Bounding H² instead of H: the Majorana–Hubbard model on a tree of six sites

The γᵢ are Hermitian, with γᵢγⱼ + γⱼγᵢ = 2δᵢⱼ, and act on 8 states, of both fermion parities. A string is a Hermitian product such as iγ₁γ₂, and squares to 1. Enclose the lowest eigenvalue E₀ of
  (a) H = −2iγ₁γ₂ − 2iγ₂γ₃ + 3iγ₃γ₄ + 3iγ₄γ₅ + 3iγ₄γ₆ + 3γ₁γ₂γ₃γ₄ − γ₂γ₃γ₄γ₆
  (b) H = 3iγ₁γ₂ + 2iγ₂γ₃ + 3iγ₃γ₄ + 3iγ₄γ₅ + 3iγ₄γ₆ + 3γ₂γ₃γ₄γ₆

Bounds are rounded outwards (lower ones down, upper ones up). Percentages come from the rounded numbers as printed.

(a) A sum Σ aP of mutually anticommuting strings squares to Σ a², so it is at least −√(Σ a²). Splitting the terms into such groups,
  −2iγ₁γ₂ − γ₂γ₃γ₄γ₆ ≥ −√(4 + 1) = −√5
  −2iγ₂γ₃ + 3iγ₃γ₄ ≥ −√(4 + 9) = −√13
  3γ₁γ₂γ₃γ₄ + 3iγ₄γ₅ + 3iγ₄γ₆ ≥ −√(9 + 9 + 9) = −3√3
and E₀ ≥ −3√3 − √5 − √13 ≥ −11.0378.

In H², only commuting pairs leave cross terms:
  2(−2iγ₁γ₂)(3iγ₃γ₄) = 12γ₁γ₂γ₃γ₄
  2(−2iγ₁γ₂)(3iγ₄γ₅) = 12γ₁γ₂γ₄γ₅
  2(−2iγ₁γ₂)(3iγ₄γ₆) = 12γ₁γ₂γ₄γ₆
  2(−2iγ₁γ₂)(3γ₁γ₂γ₃γ₄) = 12iγ₃γ₄
  2(−2iγ₂γ₃)(3iγ₄γ₅) = 12γ₂γ₃γ₄γ₅
  2(−2iγ₂γ₃)(3iγ₄γ₆) = 12γ₂γ₃γ₄γ₆
  2(−2iγ₂γ₃)(3γ₁γ₂γ₃γ₄) = 12iγ₁γ₄
  2(−2iγ₂γ₃)(−γ₂γ₃γ₄γ₆) = −4iγ₄γ₆
  2(3iγ₃γ₄)(3γ₁γ₂γ₃γ₄) = −18iγ₁γ₂
  2(3iγ₃γ₄)(−γ₂γ₃γ₄γ₆) = 6iγ₂γ₆
  2(3iγ₄γ₆)(−γ₂γ₃γ₄γ₆) = 6iγ₂γ₃
So H² = 45 + 12γ₁γ₂γ₃γ₄ + 12γ₁γ₂γ₄γ₅ + 12γ₁γ₂γ₄γ₆ + 12iγ₃γ₄ + 12γ₂γ₃γ₄γ₅ + 12γ₂γ₃γ₄γ₆ + 12iγ₁γ₄ − 4iγ₄γ₆ − 18iγ₁γ₂ + 6iγ₂γ₆ + 6iγ₂γ₃. Shifting H cancels iγ₁γ₂: (H − 9/2)² = 261/4 − 15γ₁γ₂γ₃γ₄ + 12γ₁γ₂γ₄γ₅ + 12γ₁γ₂γ₄γ₆ − 15iγ₃γ₄ + 12γ₂γ₃γ₄γ₅ + 21γ₂γ₃γ₄γ₆ + 12iγ₁γ₄ − 31iγ₄γ₆ + 24iγ₂γ₃ + 6iγ₂γ₆ − 27iγ₄γ₅.

Grouping again,
  24iγ₂γ₃ + 12γ₁γ₂γ₄γ₅ + 12γ₁γ₂γ₄γ₆ ≤ √(576 + 144 + 144) = 12√6
  12iγ₁γ₄ − 15iγ₃γ₄ − 27iγ₄γ₅ − 31iγ₄γ₆ ≤ √(144 + 225 + 729 + 961) = √2059
  −15γ₁γ₂γ₃γ₄ + 12γ₂γ₃γ₄γ₅ + 21γ₂γ₃γ₄γ₆ ≤ √(225 + 144 + 441) = 9√10
  6iγ₂γ₆ ≤ 6
Thus (H − 9/2)² ≤ 285/4 + 12√6 + 9√10 + √2059 and E₀ ≥ −8.7092.

For an upper bound, start from the uniform mixture with iγ₂γ₃ = 1, iγ₄γ₆ = −1. With c = cos θ and s = sin θ, U = exp(iθG/2) has U†PU = cP + i·sPG if P anticommutes with G. Apply U in turn for
  G = iγ₅γ₆, c₁ = 4/5, s₁ = −3/5
  G = γ₁γ₂γ₃γ₆, c₂ = 4/5, s₂ = 3/5
  G = iγ₂γ₄, c₃ = 12/13, s₃ = 5/13
  G = iγ₁γ₃, c₄ = 24/25, s₄ = 7/25
Only products of the fixed strings have nonzero means in the starting state, so ⟨iγ₁γ₂⟩ = −c₁s₂s₃c₄ + c₃s₄ = 132/1625, ⟨iγ₂γ₃⟩ = c₃c₄ + c₁s₂s₃s₄ = 1524/1625, ⟨iγ₃γ₄⟩ = −s₃c₄ + c₁s₂c₃s₄ = −1992/8125, ⟨iγ₄γ₅⟩ = s₁c₃ = −36/65, ⟨iγ₄γ₆⟩ = −c₁c₂c₃ = −192/325, ⟨γ₁γ₂γ₃γ₄⟩ = −c₁s₂ = −12/25, ⟨γ₂γ₃γ₄γ₆⟩ = c₁c₂c₄ = 384/625. This gives ⟨H⟩ = −2·(132/1625) − 2·(1524/1625) + 3·(−1992/8125) + 3·(−36/65) + 3·(−192/325) + 3·(−12/25) − 384/625 ≤ −8.2619.

Hence −8.7092 ≤ E₀ ≤ −8.2619, a gap of 5.4% of the trial energy's depth below the spectrum's mean (at 0). Numerically (uncertified) E₀ ≈ −8.3578, so the lower bound has 79% of the slack.

(b) Grouping the terms,
  3iγ₁γ₂ + 3γ₂γ₃γ₄γ₆ ≥ −√(9 + 9) = −3√2
  3iγ₃γ₄ + 3iγ₄γ₅ + 3iγ₄γ₆ ≥ −√(9 + 9 + 9) = −3√3
  2iγ₂γ₃ ≥ −2
and E₀ ≥ −2 − 3√2 − 3√3 ≥ −11.4388.

The cross terms are
  2(3iγ₁γ₂)(3iγ₃γ₄) = −18γ₁γ₂γ₃γ₄
  2(3iγ₁γ₂)(3iγ₄γ₅) = −18γ₁γ₂γ₄γ₅
  2(3iγ₁γ₂)(3iγ₄γ₆) = −18γ₁γ₂γ₄γ₆
  2(2iγ₂γ₃)(3iγ₄γ₅) = −12γ₂γ₃γ₄γ₅
  2(2iγ₂γ₃)(3iγ₄γ₆) = −12γ₂γ₃γ₄γ₆
  2(2iγ₂γ₃)(3γ₂γ₃γ₄γ₆) = −12iγ₄γ₆
  2(3iγ₃γ₄)(3γ₂γ₃γ₄γ₆) = −18iγ₂γ₆
  2(3iγ₄γ₆)(3γ₂γ₃γ₄γ₆) = −18iγ₂γ₃
So H² = 49 − 18γ₁γ₂γ₃γ₄ − 18γ₁γ₂γ₄γ₅ − 18γ₁γ₂γ₄γ₆ − 12γ₂γ₃γ₄γ₅ − 12γ₂γ₃γ₄γ₆ − 12iγ₄γ₆ − 18iγ₂γ₆ − 18iγ₂γ₃.

Grouping again,
  −18iγ₂γ₃ − 18γ₁γ₂γ₄γ₆ ≤ √(324 + 324) = 18√2
  −18γ₁γ₂γ₃γ₄ − 18γ₁γ₂γ₄γ₅ − 12γ₂γ₃γ₄γ₅ − 18iγ₂γ₆ − 12iγ₄γ₆ ≤ √(324 + 324 + 144 + 324 + 144) = 6√35
  −12γ₂γ₃γ₄γ₆ ≤ 12
Thus H² ≤ 61 + 18√2 + 6√35 and E₀ ≥ −11.0433.

For an upper bound, start from the uniform mixture with iγ₂γ₃ = iγ₄γ₆ = −1. Apply U in turn for
  G = iγ₃γ₆, c₁ = 15/17, s₁ = 8/17
  G = γ₁γ₃γ₄γ₆, c₂ = 15/17, s₂ = 8/17
  G = iγ₅γ₆, c₃ = 15/17, s₃ = −8/17
Then ⟨iγ₁γ₂⟩ = −s₂ = −8/17, ⟨iγ₂γ₃⟩ = −c₁c₂ = −225/289, ⟨iγ₃γ₄⟩ = −s₁ = −8/17, ⟨iγ₄γ₅⟩ = c₁s₃ = −120/289, ⟨iγ₄γ₆⟩ = −c₁c₃ = −225/289, ⟨γ₂γ₃γ₄γ₆⟩ = −c₂c₃ = −225/289. This gives ⟨H⟩ = 3·(−8/17) + 2·(−225/289) + 3·(−8/17) + 3·(−120/289) + 3·(−225/289) + 3·(−225/289) = −2976/289 ≤ −10.2975.

Hence −11.0433 ≤ E₀ ≤ −10.2975, a gap of 7.2% of the trial energy's depth below the spectrum's mean (at 0). Numerically E₀ ≈ −10.4213, so the lower bound has 83% of the slack.